Sn–D stretches of vinylstannane, deuterated, with 2 quanta

In vinylstannane (SMILES C=[CH][SnH3]), take 3 Sn–D bonds that share their Sn atom (with D in place of H), namely those of the SnD₃ group, and no other motion. With Δrᵢ a bond's extension and Morse parameters a = 1.33 Å⁻¹, let xᵢ = aᵢΔrᵢ ∈ ℝ, pᵢ = −i∂/∂xᵢ and yᵢ = 1 − exp(−xᵢ). Masses, angles and B3LYP/def2-SVP force constants, rounded, give in cm⁻¹

H = 15.1(p₁² + p₂² + p₃²) − 0.16(p₁p₂ + p₁p₃ + p₂p₃) + 30300y₁² + 30100(y₂² + y₃²) + 30(y₁y₂ + y₁y₃) + 120y₂y₃.

With eigenvalues E₀ ≤ E₁ ≤ … counted by multiplicity, enclose the cluster E₄ to E₉, in which the bonds share 2 quanta. All claims are about this model, not about experiment.

Bounds, including derived ones and the highest Ritz value, are rounded outwards (lower ones down, upper ones up), and the fraction paid for each cross term is rounded up. Percentages come from the printed numbers.

Uncoupled, the Morse levels are 1352.819(v + ½) − 15.1(v + ½)² for bond 1 and 1348.347(v + ½) − 15.1(v + ½)² for bonds 2, 3. In products of those states the cluster's diagonal energies are 4628.5 for |200⟩; 4654.3 for |110⟩, |101⟩; 4619.6 for |020⟩, |002⟩; 4649.9 for |011⟩. Moving one quantum gives elements such as ⟨200|H|110⟩ = −4.4, ⟨110|H|101⟩ = −2.2, ⟨110|H|011⟩ = −3.1 and ⟨020|H|011⟩ = −3.0; for harmonic bonds 1 and 2 with a single quantum it would be −0.08·44.72 + 15/44.72 = −3.2, where 44.72 is the geometric mean of √(30300/15.1) and √(30100/15.1). The eigenvalues of this block are the usual local-mode estimate, and are not bounds.

To count levels, pay for each cross term out of its two squares (2|ab| ≤ a² + b²). That leaves 0.988 of the pᵢ² terms and (0.998, 0.997, 0.997) of the yᵢ² terms, so H is at least a sum of Morse oscillators with levels 1343.333(v + ½) − 14.9188(v + ½)² for bond 1 and 1338.221(v + ½) − 14.9188(v + ½)² for bonds 2, 3. It gives E₄ ≥ 4585.6, which is 32.5 too low. But it has just 10 states with at most 2 quanta, and the lowest of the others, |003⟩, proves E₁₀ ≥ 5834.3.

That is 1177 above the highest Ritz value in those 10 products, 4656.96, so Temple's inequality, with that Ritz vector's variance, gives E₉ ≥ 4656.86. For the other levels it would divide by spacings inside the cluster. Lehmann's method needs only the outer gap: if (H − λ)(H − 5834.3) is negative on a j-dimensional space, then E_(10−j) > λ. The table gives the distance between Lehmann's and Ritz's bounds before rounding (but with their floating-point margins), for three levels and for the widest in the cluster, which is also given relative to the cluster's spread of 38.8.

quanta in the basis | functions | E₀ | E₄ | E₉ | widest | widest/spread | time
≤ 2 | 10 | 0.00063 | 0.12 | 0.084 | 0.15 | 0.39% | 50 ms
≤ 4 | 35 | 1.4×10⁻⁶ | 0.0090 | 0.0050 | 0.0090 | 0.023% | 60 ms
≤ 6 | 84 | 3.8×10⁻⁸ | 3.5×10⁻⁵ | 1.9×10⁻⁵ | 3.5×10⁻⁵ | 9.0×10⁻⁵% | 100 ms
≤ 8 | 165 | 4.9×10⁻⁸ | 2.4×10⁻⁷ | 1.4×10⁻⁷ | 2.4×10⁻⁷ | 6.2×10⁻⁷% | 400 ms

The best enclosures are 2013.43423 ≤ E₀ ≤ 2013.43424 and the following. The last column is the Ritz state's weight on products with all quanta in one bond, uncertified.

level | enclosure | block's eigenvalue | which is | weight
E₄ | [4618.11067, 4618.11068] | 4618.1664 | too high | 0.95
E₅ | [4619.11250, 4619.11251] | 4619.1633 | too high | 0.99
E₆ | [4627.11462, 4627.11463] | 4627.1627 | too high | 0.95
E₇ | [4648.22121, 4648.22122] | 4648.2715 | too high | 0.06
E₈ | [4656.47982, 4656.47983] | 4656.5171 | too high | 0.03
E₉ | [4656.91221, 4656.91222] | 4656.9501 | too high | 0.01

The same calculation encloses the lower clusters. The lowest 3 levels of a cluster span [11.073, 11.074] with 1 quantum and [9.0039, 9.0040] with 2. So for these Sn–D bonds the span provably shrinks from 1 to 2 quanta.

Gaps and ratios use the printed bounds unless stated. Intermediate decimals and uncertified values are each rounded from full precision.